Certifying the spin gap of a C₁₂H₁₀ hydrocarbon with two squares in the Hubbard model

The molecule is C₁₂H₁₀, with the SMILES C=CC1=C(C2=C(C=C)C=C2)C=C1. Its 12 carbons, numbered in that order, have one π orbital each, and the 13 bonds are 1–2–…–8, 9–10, 11–12, 3–12, 4–11, 5–10 and 6–9. The Hamiltonian is H = −t Σ hᵢⱼ + U Σ nᵢ↑nᵢ↓, where hᵢⱼ = Σσ (c†ᵢσ cⱼσ + h.c.) hops along a bond. Here t = 1 and U = 6, so energies are in units of t.

For 12 π electrons in this finite lattice model, E(S) is the lowest energy with total spin S. Which spin lies lowest, and by how much?

Bounds are rounded outwards (lower ones down, upper ones up). Gaps and ratios come from the rounded numbers.

The Hückel levels are ±2.457, ±2.031, ±1.201, ±1.087, ±0.460 and 0 (twice), so 12 free electrons leave an open shell, with two in the two orbitals at 0. That level is spanned by |6⟩ − |8⟩ − |10⟩ and |1⟩ − |3⟩ + |11⟩, which share no atom. Atoms 1, 3, 5, 7, 9 and 11 form one sublattice, against six in the other, so Lieb's theorem gives S = 0, but not the size of the gap. The table has the first four of the seven possible spins.

S | multiplets | free electrons | E(S) ≤ (Lanczos vector)
0 | 226,512 | −14.47 | −5.177
1 | 382,239 | −14.47 | −5.010
2 | 196,625 | −13.55 | −4.564
3 | 44,044 | −11.38 | −3.843

The trial states suggest Δ = E(1) − E(0) ≈ 0.167, but a positive lower bound on Δ needs a lower bound on E(1) above −5.177. We minimize ⟨H⟩ over moments for which ⟨A†B⟩ is a positive semidefinite matrix, and verify the dual solution in interval arithmetic. The sector enters as ⟨A†Z⟩ = 0 for Z = Σnᵢ − 12 and the total Sᶻ − S and S⁺, which annihilate a multiplet's top state. Moments are averaged over particle–hole conjugation and the symmetry (1↔8, 2↔7, 3↔6, 4↔5, 9↔12, 10↔11). Rung 0 draws A and B from 1, cᵢσ, nᵢ, nᵢ↑nᵢ↓, cᵢ↑cᵢ↓ and the spins Sᵢ, and each later rung adds a family, all together with adjoints, spin-rotated images and i ↔ j.

rung | added | moments | seconds | E(0) ≥ | E(1) ≥ | Δ ≥ | Δ ≤
0 | – | 171 and 294 | 0.3 | −14.474 | −14.474 | −9.297 | 9.464
1 | nᵢ↓cᵢ↑ on the 12 atoms | 222 and 396 | 0.4 | −6.495 | −6.178 | −1.001 | 1.485
2 | Sᶻᵢcⱼ↑ + S⁻ᵢcⱼ↓ on the 13 bonds | 427 and 827 | 2.0 | −5.702 | −5.536 | −0.359 | 0.692
3 | Sᶻᵢcₖ↑ + S⁻ᵢcₖ↓ on the 14 pairs i, k two bonds apart | 806 and 1610 | 6.9 | −5.418 | −5.300 | −0.123 | 0.408
4 | c†ᵢσ cⱼσ′ and cᵢσ cⱼσ′ on the 13 bonds | 1063 and 2164 | 16 | −5.416 | −5.297 | −0.120 | 0.406
5 | S⁺ᵢcⱼ↓ on the 13 bonds | 1105 and 3107 | 47 | −5.416 | −5.280 | −0.103 | 0.406
6 | three-site density matrices, ρ ⪰ 0 on the 18 connected triples | 1330 and 3602 | 65 | −5.395 | −5.259 | −0.082 | 0.385

No rung proves Δ > 0: the last leaves 0.249 between the bounds on E(1), which is 1.5 times the expected gap. The differences of each rung's two lower bounds, 0.317, 0.166, 0.118, 0.119, 0.136 and 0.136 from rung 1 on, are only estimates. At rung 4, a rotation-invariant mixture with only ⟨S²⟩ ≥ 2 has 1063 moments and gives E(1) ≥ −5.404, a loss of 0.107. Keeping Sᶻ = 1 but dropping the condition on S⁺ gives −5.298, a loss of 0.001.

Some uncertified moments at rung 6, beside the symmetry-averaged trial states', are:

moment | S = 0, optimum | S = 0, trial | S = 1, optimum | S = 1, trial
⟨Sᶻ₁⟩ | 0.000 | 0.000 | 0.184 | 0.217
⟨Sᶻ₂⟩ | 0.000 | 0.000 | −0.055 | −0.091
⟨Sᶻ₃⟩ | 0.000 | 0.000 | 0.146 | 0.195
⟨Sᶻ₄⟩ | 0.000 | 0.000 | 0.040 | 0.027
⟨Sᶻ₉⟩ | 0.000 | 0.000 | 0.046 | −0.017
⟨Sᶻ₁₀⟩ | 0.000 | 0.000 | 0.140 | 0.169
⟨h₁₂⟩ | 0.947 | 1.006 | 0.909 | 0.916
⟨h₂₃⟩ | 0.691 | 0.588 | 0.714 | 0.683
⟨h₃₄⟩ | 0.617 | 0.608 | 0.572 | 0.509
⟨h₃,₁₂⟩ | 0.683 | 0.660 | 0.662 | 0.633
⟨h₄₅⟩ | 0.780 | 0.632 | 0.807 | 0.829
⟨h₄,₁₁⟩ | 0.654 | 0.645 | 0.651 | 0.567
⟨h₉,₁₀⟩ | 0.765 | 0.735 | 0.765 | 0.801
electrons per orbital at −1.087 | 1.558 | 1.532 | 1.544 | 1.514
electrons per orbital at −0.460 | 1.328 | 1.220 | 1.325 | 1.323
electrons per orbital at 0.000 | 1.000 | 1.000 | 1.000 | 1.000
electrons per orbital at 0.460 | 0.672 | 0.780 | 0.675 | 0.677

For other values of U the first rungs give these lower bounds on Δ.

U | E(0) ≤ | E(1) ≤ | difference | rung 1 | rung 2 | rung 3 | rung 4
1 | −11.873 | −11.872 | 0.001 | −0.216 | −0.096 | −0.058 | −0.055
2 | −9.755 | −9.740 | 0.015 | −0.566 | −0.233 | −0.146 | −0.140
4 | −6.867 | −6.763 | 0.104 | −0.958 | −0.365 | −0.184 | −0.180
8 | −4.111 | −3.933 | 0.178 | −0.930 | −0.323 | −0.073 | −0.071
16 | −2.201 | −2.073 | 0.128 | −0.611 | −0.201 | −0.003 | −0.001